Completing the square for H₈⁷⁺ as a staggered trigonal dumbbell

Nucleus 1 (charge 1) is at (0,0,0.6); nucleus 2 (charge 1) is at (0,0,−0.6); nuclei 3–5 (charge 1) are at height z = 1.2, 0.6 from the z axis, at azimuths 0°, 120° and 240°; nuclei 6–8 (charge 1) are at height z = −1.2, 0.6 from the z axis, at azimuths 60°, 180° and 300°. They are held fixed. An electron in ℝ³, at distances r₁, …, r₈ from them, has H = −½Δ − 1/r₁ − … − 1/r₈ in atomic units. We bound its ground energy E from below by an inequality that holds point by point.

Bounds are rounded outwards (lower ones down, upper ones up), and the proved floor on W also leaves a small margin. Gaps, and the percentages of them closed, come from the printed numbers.

For any real vector field F, ‖∇ψ + Fψ‖² ≥ 0 shows that E is at least the infimum of W = V + ½div F − ½|F|², V being H's potential. With unit vectors uᵢ pointing away from the nuclei, div uᵢ = 2/rᵢ. So F = u₁ + u₂ + u₃ + u₄ + u₅ + u₆ + u₇ + u₈ cancels V exactly, but reaches |F| = 8 far away and proves only E ≥ −32.

The point group D₃d makes the sites within {1,2} and {3–8} equivalent. The distances are
site | to 1 | to 2 | to 3 | to 4 | to 5 | to 6 | to 7 | to 8
1 | 0 | 1.2 | 0.849 | 0.849 | 0.849 | 1.90 | 1.90 | 1.90
3 | 0.849 | 1.90 | 0 | 1.04 | 1.04 | 2.47 | 2.68 | 2.47

Keep those cusps but let F = Σ fᵢuᵢ weaken with tᵢ = rᵢ/(rᵢ + 1.2). Then V + ½div F = Σ [(fᵢ − Zᵢ)/rᵢ + ½uᵢ·∇fᵢ], Zᵢ being the charges. Tuning the coefficients, and then searching among round ones nearby, gives
f₁ = 1 − 1.4t₁ − t₁² + 0.7t₁t₂ − 0.6t₁(t₃+t₄+t₅) + 0.1t₁(t₆+t₇+t₈),
f₃ = 1 − 1.7t₃ − 1.6t₃² − 0.1t₃t₁ − 0.4t₃t₂ + 1.3t₃(t₄+t₅) + 0.2t₃(t₆+t₈) + 1.1t₃t₇,
and the others by symmetry. Far away every t is 1, so Σ fᵢ = 2×(−2.2) + 6×1.3 = 3.4 and W = −5.78. At some nearer points, in floating point, with W from the two rounded columns before it:
point | all tᵢ | all fᵢ | V + ½div F | ½F² | W
centroid | 0.33 0.33 0.53 0.53 0.53 0.53 0.53 0.53 | 0.24 0.24 0.71 0.71 0.71 0.71 0.71 0.71 | −5.501 | 0.000 | −5.501
midway 1–3 | 0.26 0.56 0.26 0.41 0.41 0.64 0.66 0.64 | 0.55 −0.59 0.92 0.68 0.68 0.61 0.49 0.61 | −5.443 | 0.350 | −5.793
midway 3–4 | 0.36 0.60 0.30 0.30 0.43 0.67 0.68 0.68 | 0.37 −0.73 0.85 0.85 0.63 0.59 0.48 0.48 | −5.010 | 0.969 | −5.979
midway 1–6 | 0.44 0.26 0.57 0.57 0.59 0.44 0.50 0.50 | −0.13 0.47 0.71 0.71 0.63 0.81 0.69 0.69 | −5.349 | 0.617 | −5.966
midway 3–6 | 0.40 0.40 0.51 0.55 0.57 0.51 0.57 0.55 | 0.07 0.07 0.79 0.70 0.62 0.79 0.62 0.70 | −4.963 | 0.971 | −5.934
At a nucleus W stays finite, but can depend on the direction of approach: −6.30 ± 0.01 at 1 and −5.49 ± 0.71 at 3. The lowest value that a search finds is −6.360, at the distances 0.59, 1.4, 0.79, 1.3, 0.79, 2.1, 2.1, 1.9 from the nuclei. Points prove nothing between them, so interval arithmetic covers space, up to symmetry, with about 30000 boxes, and proves W ≥ −6.37 in all of them and beyond. Hence E ≥ −6.37.

W is concave in the coefficients, so tuning them is a convex problem. The proved floors below come from unrounded coefficients, tuned with a penalty on their size and a margin far away to spare boxes; the last column is the optimum without those, on sample points and uncertified. If ten million boxes give no proof, the penalty is raised, and the table counts only the last try. Gaps are measured from the top of −6.0651 ≤ E ≤ −6.0626, which 17 Sturmian shells give in 2.0 s.
terms in fᵢ | coefficients | E ≥ | gap/(−E) | boxes | time | optimum
tᵢ | 2 | −7.97 | 31% | 2000 | 0.2 s | −7.94
up to tᵢ² | 4 | −7.14 | 18% | 50000 | 0.6 s | −7.11
up to tᵢ⁴ | 8 | −6.69 | 10% | 40000 | 0.7 s | −6.66
up to tᵢ², tᵢtⱼ | 12 | −6.26 | 3.3% | 500000 | 8.6 s | −6.24
up to tᵢ³, tᵢtⱼ | 14 | −6.18 | 1.9% | 1000000 | 14 s | −6.15
up to tᵢ⁴, tᵢtⱼ, tᵢ²tⱼ, tᵢtⱼ² | 32 | −6.114 | 0.85% | 5000000 | 72 s | −6.078

From the optimum −7.11, two more powers of tᵢ close 43% of the gap, and the products tᵢtⱼ instead close 83%. Leaving out one product and its symmetric partners lowers the optimum −6.24 to −6.32 for t₁t₆ (1.90 apart), −6.29 for t₁t₂ (1.2 apart) and −6.29 for t₁t₃ (0.849 apart), but widens the fourth row's optimal gap by under a fifth for t₃t₄ (1.04 apart), t₃t₆ (2.47 apart) or t₃t₇ (2.68 apart).